The curvature of the energy in N for hard-core bosons on an open chain of five sites

The bonds ⟨ij⟩ are 1–2, 2–3, 3–4, 4–5. N bosons, at most one to a site, have H = Σ [V nᵢnⱼ − t(bᵢ†bⱼ + bⱼ†bᵢ)]. With E(N) the lowest eigenvalue, is G = E(N + 1) + E(N − 1) − 2E(N) positive?
  (a) N = 3; t = 2; V = 3
  (b) N = 3; t = 1 on 1–2, 4–5 and 2 elsewhere; V = 2

Bounds are rounded outwards (lower ones down, upper ones up). Percentages come from the rounded numbers as printed.

(a) Take N = 2. No off-diagonal element is positive, so by Perron–Frobenius some ground state is nonnegative and has every symmetry. Up to the site permutation (1 5)(2 4), the amplitudes (with their weights) are ψ₁ on 11000 (2), ψ₂ on 10100 (2), ψ₃ on 10010 (2), ψ₄ on 10001 (1), ψ₅ on 01100 (2), ψ₆ on 01010 (1). The weight w counts the configurations that share an amplitude. H is symmetric for the squared norm Σ wψ², and ⟨H⟩ = Σ wψ(Hψ)/Σ wψ². On the amplitudes, H acts as
  (Hψ)₁ = 3ψ₁ − 2ψ₂
  (Hψ)₂ = −2ψ₁ − 2ψ₃ − 2ψ₅
  (Hψ)₃ = −2ψ₂ − 2ψ₄ − 2ψ₆
  (Hψ)₄ = −4ψ₃
  (Hψ)₅ = −2ψ₂ + 3ψ₅ − 2ψ₆
  (Hψ)₆ = −4ψ₃ − 4ψ₅
For any positive ψ, the lowest level is a weighted average of the entry-by-entry ratios Hψ/ψ, as the overlap of ψ with that nonnegative ground state shows. So the least ratio is a lower bound (Barta), while ⟨H⟩ is an upper bound. ψ = (5, 20, 32, 25, 14, 36) gives Hψ = (−25, −102, −162, −128, −70, −184), with ratios of about −5, −5.1, −5.06, −5.12, −5, −5.11. The least gives E(2) ≥ −5.12, and ⟨H⟩ = (−250 − 4080 − 10368 − 3200 − 1960 − 6624)/(50 + 800 + 2048 + 625 + 392 + 1296) ≤ −5.0819.

Take N = 3. The amplitudes (with their weights) are ψ₁ on 11100 (2), ψ₂ on 11010 (2), ψ₃ on 11001 (2), ψ₄ on 10110 (2), ψ₅ on 10101 (1), ψ₆ on 01110 (1). Now
  (Hψ)₁ = 6ψ₁ − 2ψ₂
  (Hψ)₂ = −2ψ₁ + 3ψ₂ − 2ψ₃ − 2ψ₄
  (Hψ)₃ = −2ψ₂ + 3ψ₃ − 2ψ₅
  (Hψ)₄ = −2ψ₂ + 3ψ₄ − 2ψ₅ − 2ψ₆
  (Hψ)₅ = −4ψ₃ − 4ψ₄
  (Hψ)₆ = −4ψ₄ + 6ψ₆
ψ = (2, 9, 12, 14, 30, 6) gives Hψ = (−6, −29, −42, −48, −104, −20), with ratios of about −3, −3.22, −3.5, −3.43, −3.47, −3.33. The least gives E(3) ≥ −7/2 = −3.5, and ⟨H⟩ = (−24 − 522 − 1008 − 1344 − 3120 − 120)/(8 + 162 + 288 + 392 + 900 + 36) = −3069/893 ≤ −3.4367.

Take N = 4. The amplitudes (with their weights) are ψ₁ on 11110 (2), ψ₂ on 11101 (2), ψ₃ on 11011 (1). Now
  (Hψ)₁ = 9ψ₁ − 2ψ₂
  (Hψ)₂ = −2ψ₁ + 6ψ₂ − 2ψ₃
  (Hψ)₃ = −4ψ₂ + 6ψ₃
ψ = (9, 27, 34) gives Hψ = (27, 76, 96), with ratios of about 3, 2.81, 2.82. The least gives E(4) ≥ 76/27 ≥ 2.8148, and ⟨H⟩ = (486 + 4104 + 3264)/(162 + 1458 + 1156) = 3927/1388 ≤ 2.8293.

Hence G ≥ 2.8148 − 5.12 − 2·(−3.4367) = 4.5682 and G ≤ 2.8293 − 5.0819 − 2·(−3.5) = 4.7474, a range of 3.9% of the uncertified numerical value 4.623. So G > 0, and at any chemical potential μ strictly between 1.6833 and 6.2515, E − μN is lower at N = 3 than at 2 or 4.

(b) Take N = 2. Up to the site permutation (1 5)(2 4), the amplitudes (with their weights) are ψ₁ on 11000 (2), ψ₂ on 10100 (2), ψ₃ on 10010 (2), ψ₄ on 10001 (1), ψ₅ on 01100 (2), ψ₆ on 01010 (1). Now
  (Hψ)₁ = 2ψ₁ − 2ψ₂
  (Hψ)₂ = −2ψ₁ − 2ψ₃ − ψ₅
  (Hψ)₃ = −2ψ₂ − ψ₄ − ψ₆
  (Hψ)₄ = −2ψ₃
  (Hψ)₅ = −ψ₂ + 2ψ₅ − 2ψ₆
  (Hψ)₆ = −2ψ₃ − 4ψ₅
ψ = (10, 27, 30, 17, 18, 37) gives Hψ = (−34, −98, −108, −60, −65, −132), with ratios of about −3.4, −3.63, −3.6, −3.53, −3.61, −3.57. The least gives E(2) ≥ −98/27 ≥ −3.6297, and ⟨H⟩ = (−680 − 5292 − 6480 − 1020 − 2340 − 4884)/(200 + 1458 + 1800 + 289 + 648 + 1369) = −5174/1441 ≤ −3.5905.

Take N = 3. The amplitudes (with their weights) are ψ₁ on 11100 (2), ψ₂ on 11010 (2), ψ₃ on 11001 (2), ψ₄ on 10110 (2), ψ₅ on 10101 (1), ψ₆ on 01110 (1). Now
  (Hψ)₁ = 4ψ₁ − 2ψ₂
  (Hψ)₂ = −2ψ₁ + 2ψ₂ − ψ₃ − 2ψ₄
  (Hψ)₃ = −ψ₂ + 2ψ₃ − 2ψ₅
  (Hψ)₄ = −2ψ₂ + 2ψ₄ − ψ₅ − ψ₆
  (Hψ)₅ = −4ψ₃ − 2ψ₄
  (Hψ)₆ = −2ψ₄ + 4ψ₆
ψ = (3, 10, 16, 12, 32, 4) gives Hψ = (−8, −26, −42, −32, −88, −8), with ratios of about −2.67, −2.6, −2.625, −2.67, −2.75, −2. The least gives E(3) ≥ −11/4 = −2.75, and ⟨H⟩ = (−48 − 520 − 1344 − 768 − 2816 − 32)/(18 + 200 + 512 + 288 + 1024 + 16) = −2764/1029 ≤ −2.6861.

Take N = 4. The amplitudes (with their weights) are ψ₁ on 11110 (2), ψ₂ on 11101 (2), ψ₃ on 11011 (1). Now
  (Hψ)₁ = 6ψ₁ − ψ₂
  (Hψ)₂ = −ψ₁ + 4ψ₂ − 2ψ₃
  (Hψ)₃ = −4ψ₂ + 4ψ₃
ψ = (3, 14, 19) gives Hψ = (4, 15, 20), with ratios of about 1.33, 1.07, 1.05. The least gives E(4) ≥ 20/19 ≥ 1.0526, and ⟨H⟩ = (24 + 420 + 380)/(18 + 392 + 361) = 824/771 ≤ 1.0688.

Hence G ≥ 1.0526 − 3.6297 − 2·(−2.6861) = 2.7951 and G ≤ 1.0688 − 3.5905 − 2·(−2.75) = 2.9783, a range of 6.4% of the numerical value 2.853. So G > 0, and at any chemical potential μ strictly between 0.9436 and 3.7387, E − μN is lower at N = 3 than at 2 or 4.